Electron capture from hydrogen (n = 2) into Si¹³⁺ (n = 16)

An electron in ℝ³ has H = −½Δ − 14/r_A − 1/r_B in atomic units, with A and B fixed R apart. In ξ = (r_A+r_B)/R and η = (r_B−r_A)/R, the level 17vσ of SiH¹⁴⁺ has axial angular momentum m = 0, no node in ξ and 16 nodes in η, and 18wσ has one more in η (the names are those of the united atom). How close do their energies E come for 45 ≤ R ≤ 55?

Bounds are rounded outwards (lower ones down, upper ones up). Percentages and the tables' bounds on the gap come from the printed numbers.

A's n = 16 parabolic state with n₁ = 0, n₂ = 15 has E ≈ −49/128 − 1/R − 180/(7R²) − 715.1/R³, and B's n = 2 state with n₂ = 1 has E ≈ −1/8 − 14/R − 42/R² − 84/R³. To order 1/R these uncertified curves meet at 13/(33/128) = 50.4, and with all their terms at 50.7. Their combinations have 15 + 1 = 16 or 17 nodes in η.

With E = −2p²/R², 2r_Ar_B(H−E) is the sum of X = −∂(ξ²−1)∂ + p²(ξ²−1) − 15Rξ on ξ > 1 and Y = −∂(1−η²)∂ + p²(1−η²) − 13Rη on |η| < 1. Both levels use X's lowest eigenvalue α, with Y's 17th or 18th β. Those never coincide, so 17vσ and 18wσ can't cross. As α + β grows with p and vanishes at a level, the level is above a trial energy exactly when α + β > 0 there. On Laguerre and Legendre series, X and Y are diagonal plus a sum of squares. Dropping the squares beyond a cut gives exact floors under α and β, and zeroing the coefficients beyond it gives ceilings.
At R = 50.3 and p = 23.2, 17vσ has α ≤ −727 and β ≤ 723, so α + β ≤ −4, and 18wσ has α ≥ −727.2 and β ≥ 728.8, so α + β ≥ 1.6. In Y, 538.2(1−η²) − 653.9η crests at η = −0.61 with the value 736.8, 14.0 above 17vσ's β ≈ 722.8, so the electron has to tunnel from B to A.

At 50.3, cuts at N Laguerre and L Legendre terms give:
N | L | 17vσ | 18wσ | apart by at least | time
3 | 30 | [−0.905, −0.414] | [−0.779, −0.379] | overlap | 30 ms
4 | 33 | [−0.692, −0.425] | [−0.595, −0.402] | overlap | 30 ms
4 | 36 | [−0.482, −0.427] | [−0.435, −0.416] | overlap | 40 ms
4 | 39 | [−0.4329, −0.4297] | [−0.4236, −0.4216] | 0.0061 | 50 ms
4 | 42 | [−0.43054, −0.43036] | [−0.42238, −0.42215] | 0.00798 | 50 ms
5 | 46 | [−0.43040, −0.43039] | [−0.42218, −0.42217] | 0.00821 | 40 ms

From 45 to 55 the two trade places. The last column has each one's probability (uncertified) of being on B's side of the crest in Y's potential.
R | 17vσ | 18wσ | gap ≤ | on B
45 | [−0.464, −0.463] | [−0.436, −0.435] | 0.029 | 0.74, 0.21
49 | [−0.438, −0.437] | [−0.427, −0.426] | 0.012 | 0.55, 0.39
50.3 | [−0.430391, −0.430390] | [−0.422176, −0.422175] | 0.00822 | 0.27, 0.66
52 | [−0.426, −0.425] | [−0.414, −0.413] | 0.013 | 0.05, 0.87
55 | [−0.420, −0.419] | [−0.398, −0.397] | 0.023 | <0.01, 0.91

A table says nothing between its rows, but the product RE falls as R grows, by the virial theorem. So on a stretch [x, y] the gap is at least (y × 18wσ's floor at y − x × 17vσ's ceiling at x)/y. For instance,
on [52.8, 55], (52.8×0.423 − 55×0.398)/55 ≥ 0.00808;
on [51.7, 52.8], (51.7×0.4257 − 52.8×0.4094)/52.8 ≥ 0.00743;
on [50.94, 51.7], (50.94×0.4279 − 51.7×0.4154)/51.7 ≥ 0.00620;
on [50.36, 50.94], (50.36×0.4301 − 50.94×0.4193)/50.94 ≥ 0.00590;
on [49.78, 50.36], (49.78×0.4327 − 50.36×0.422)/50.36 ≥ 0.00571;
on [49.01, 49.78], (49.01×0.4369 − 49.78×0.4242)/49.78 ≥ 0.00594;
on [47.7, 49.01], (47.7×0.4452 − 49.01×0.4267)/49.01 ≥ 0.00660;
on [45, 47.7], (45×0.463 − 47.7×0.431)/47.7 ≥ 0.00579.
8 stretches prove a gap of at least 0.00500, 18 stretches (0.9 s) prove 0.00750, and 46 stretches (2.6 s) prove 0.00810. So the least gap is in [0.00810, 0.00822], which fixes it to 1.5%; its top end is 6.6% of hydrogen's n = 2 binding energy.

The slopes of the two series differ by 13/R² + 32.6/R³ − 1893/R⁴ = 0.00510 at R = 50.3. With that, Landau–Zener theory (no bound) gives even odds of capture in one passage at the radial speed π(0.00822)²/(2 ln 2 × 0.00510) = 0.030.